Ground-state conditions on ⟨X⟩ for the transverse-field Ising ferromagnet on a four-coordinated hexagonal net, J = (−1, −0.5), h = 0.8

Spins 1/2 with Pauli matrices X, Y, Z sit on an infinite four-coordinated hexagonal net. Its 3D cell has six sites (A1 to A6), and A6(0,0,−3) is A6 shifted by (0,0,−3) cells. Each cell's twelve bonds form two symmetry classes:
class 1, J₁ = −1: A1–A2, A1–A6, A2–A6(0,0,−3), A3–A4, A3–A5, A4–A5(0,0,−3) (making chains)
class 2, J₂ = −0.5: A1–A3, A1–A4(1,0,1), A2–A4(0,−1,0), A2–A5(0,0,−2), A3–A6(0,1,−1), A5–A6(−1,0,0) (making hexagons)
H = Σ J ZᵢZⱼ − h Σ Xᵢ counts each bond once, with h = 0.8. Bound x, the mean of ⟨X⟩ over the sites, from both sides, for every periodic state that has the least energy per site, e.

Bounds and ranges are rounded outwards (lower ends down, upper ends up). Widths and percentages come from the printed numbers.

Let z₁, z₂ be the means of ⟨ZZ⟩ over each class and x that of ⟨X⟩ over the sites. Then e = −z₁ − 0.5 z₂ − 0.8 x. A ground state is stationary, ⟨[H, O]⟩ = 0 for any local O. It is also stable, ⟨P†[H, P]⟩ ≥ 0, as no local operator P can lower its energy (Bratteli–Kishimoto–Robinson). Both conditions are linear in the state, so they survive averaging over symmetries.

Call A1 site 0 and its neighbours A2, A6, A3, A4(1,0,1) sites 1 to 4. Then
  [H, Z₀]/2i = 0.8 Y₀
  [H, Y₀]/2i = −0.8 Z₀ + X₀Z₁ + X₀Z₂ + 0.5 X₀Z₃ + 0.5 X₀Z₄
For P = aZ₀ + ibY₀, stability reads a²(0.8 x) + 2ab(0.8) + b²(0.8 x + 2z₁ + z₂) ≥ 0 for all real a and b. So x > 0 and, since |⟨ZZ⟩| ≤ 1, the determinant gives 0.8 x² + 3x ≥ 0.8. That alone proves x ≥ 0.250.
Stationarity of Y₀Z₁, with equivalent strings merged, is
  x + 0.8 ⟨Y₀Y₁⟩ − 0.8 z₁ + ⟨X₀Z₁Z₂⟩ + 0.5 ⟨X₀Z₁Z₃⟩ + 0.5 ⟨X₀Z₁Z₄⟩ = 0.

Any state bounds e from above. These repeat a unit along the given cell vectors, perhaps with commuting or disjoint gates on top, so that interval arithmetic can evaluate them on the infinite lattice.
optimized unit | repeated by | e ≤
six unentangled spins | (1,0,0) (0,1,0) (0,0,1) | −1.6066
six spins with 12 commuting gates exp(−iθSᶻSᶻ), one a bond, in local axes | (1,0,0) (0,1,0) (0,0,1) | −1.6074
two 12-site clusters | (1,1,−2) (1,0,0) (0,1,2) | −1.6072
two 12-site clusters joined by three 4-site and one 3-site gate | (1,0,0) (0,1,1) (0,0,4) | −1.6073

The matrix ⟨P†Q⟩ over any list of operators is positive semidefinite in every state. A ground state averaged over symmetries keeps its energy, so entries can be equated under translations and 12 point operations, and many vanish or coincide by spin symmetries and time reversal. Optimizing over the remaining entries, or moments, is a semidefinite program, whose dual certificate is verified in interval arithmetic. The list is centred on A1, with 1 included, and reach is the sum of an operator's sites' distances from the centre, in bonds. This positivity uses X, Y, Z to reach 2 (51); H's own bond strings to reach 1 (4); other Pauli strings on bonds to reach 1 (32); products of spins two steps apart to reach 2 (162). Stability uses X, Y, Z to reach 1 (15); bond strings to reach 1 (36). The equations come from those short products O of two listed operators whose commutator needs no new moment. Each row minimizes and maximizes x, and also e where no trial energy is assumed.
row | constraints | moments | equations | x | width, of the possible 2 | e | seconds for x
1 | positivity, and e at most the unentangled state's | 1276 | 0 | 0.240 to 0.309 | 3.5% | ≥ −1.6082 | 5
2 | positivity, and e at most the best trial state's | 1276 | 0 | 0.250 to 0.299 | 2.5% | ≥ −1.6082 | 5
3 | positivity and stationarity, with no trial state | 1276 | 26 | −0.804 to 0.804 | 80% | −1.6082 to 1.6082 | 4
4 | row 3, and stability for P on one site | 1276 | 26 | 0.266 to 0.804 | 27% | −1.6082 to −0.8254 | 4
5 | row 3, and stability for sums of one-site operators | 1276 | 26 | 0.267 to 0.802 | 27% | −1.6082 to −0.9080 | 4
6 | row 5, with bond strings in those sums | 1276 | 26 | 0.270 to 0.787 | 26% | −1.6082 to −1.0301 | 5
7 | row 6 without stationarity | 1276 | 0 | 0.270 to 0.797 | 26% | −1.6082 to −1.0169 | 4
8 | row 6, and e at most the best trial state's | 1276 | 26 | 0.270 to 0.277 | 0.35% | ≥ −1.6082 | 5
9 | row 8 with longer lists | 2343 | 215 | 0.270 to 0.274 | 0.20% | ≥ −1.6077 | 31

Row 9 takes H's own bond strings to reach 3 (16); three-spin products to reach 2 (162) for positivity and X, Y, Z to reach 2 (51) for stability. The trial energy alone (row 2) leaves a window of 0.049, stability and stationarity alone (row 6) leave 0.517, and together (row 8) they leave 0.007. With no wavefunction at all, the conditions prove e ≤ −1.0301, which is weaker than even the unentangled state.

The rows' certificates aren't printed. Row 9 gives the best lower bound on e, and a trial state the best upper one. So −1.6077 ≤ e ≤ −1.6074. Quantum Monte Carlo on 1152 sites at temperature 1/10 gives an uncertified −1.6073 ± 0.0004, which is 0.0001 above the upper bound, but within its error of it.
The result is 0.270 ≤ x ≤ 0.274, from row 9. The unentangled state has 0.267, which is ruled out, and the best trial state has 0.270. Row 8 also bounds other symmetry-averaged means:
mean | proved range
z₁ | 0.924 to 0.928
z₂ | 0.922 to 0.927
ZZ on A1–A5 (2 steps apart) | 0.921 to 0.927
ZZ on A1–A4 (2 steps apart) | 0.921 to 0.927
ZZ on A1–A2(0,0,2) (3 steps apart) | 0.913 to 0.930
ZZ on A1–A3(1,0,0) (3 steps apart) | 0.918 to 0.928

At other fields, row 6 needs no trial state to give:
h | x | e | width of e's range, relative to its lower end
0.2 | 0.066 to 0.643 | −1.5067 to −0.4612 | 69%
0.4 | 0.133 to 0.697 | −1.5268 to −0.6482 | 58%
0.6 | 0.201 to 0.745 | −1.5605 to −0.8419 | 46%
1 | 0.340 to 0.823 | −1.6702 to −1.2149 | 27%
1.2 | 0.413 to 0.855 | −1.7473 to −1.3983 | 20%
1.6 | 0.564 to 0.901 | −1.9491 to −1.7675 | 9.3%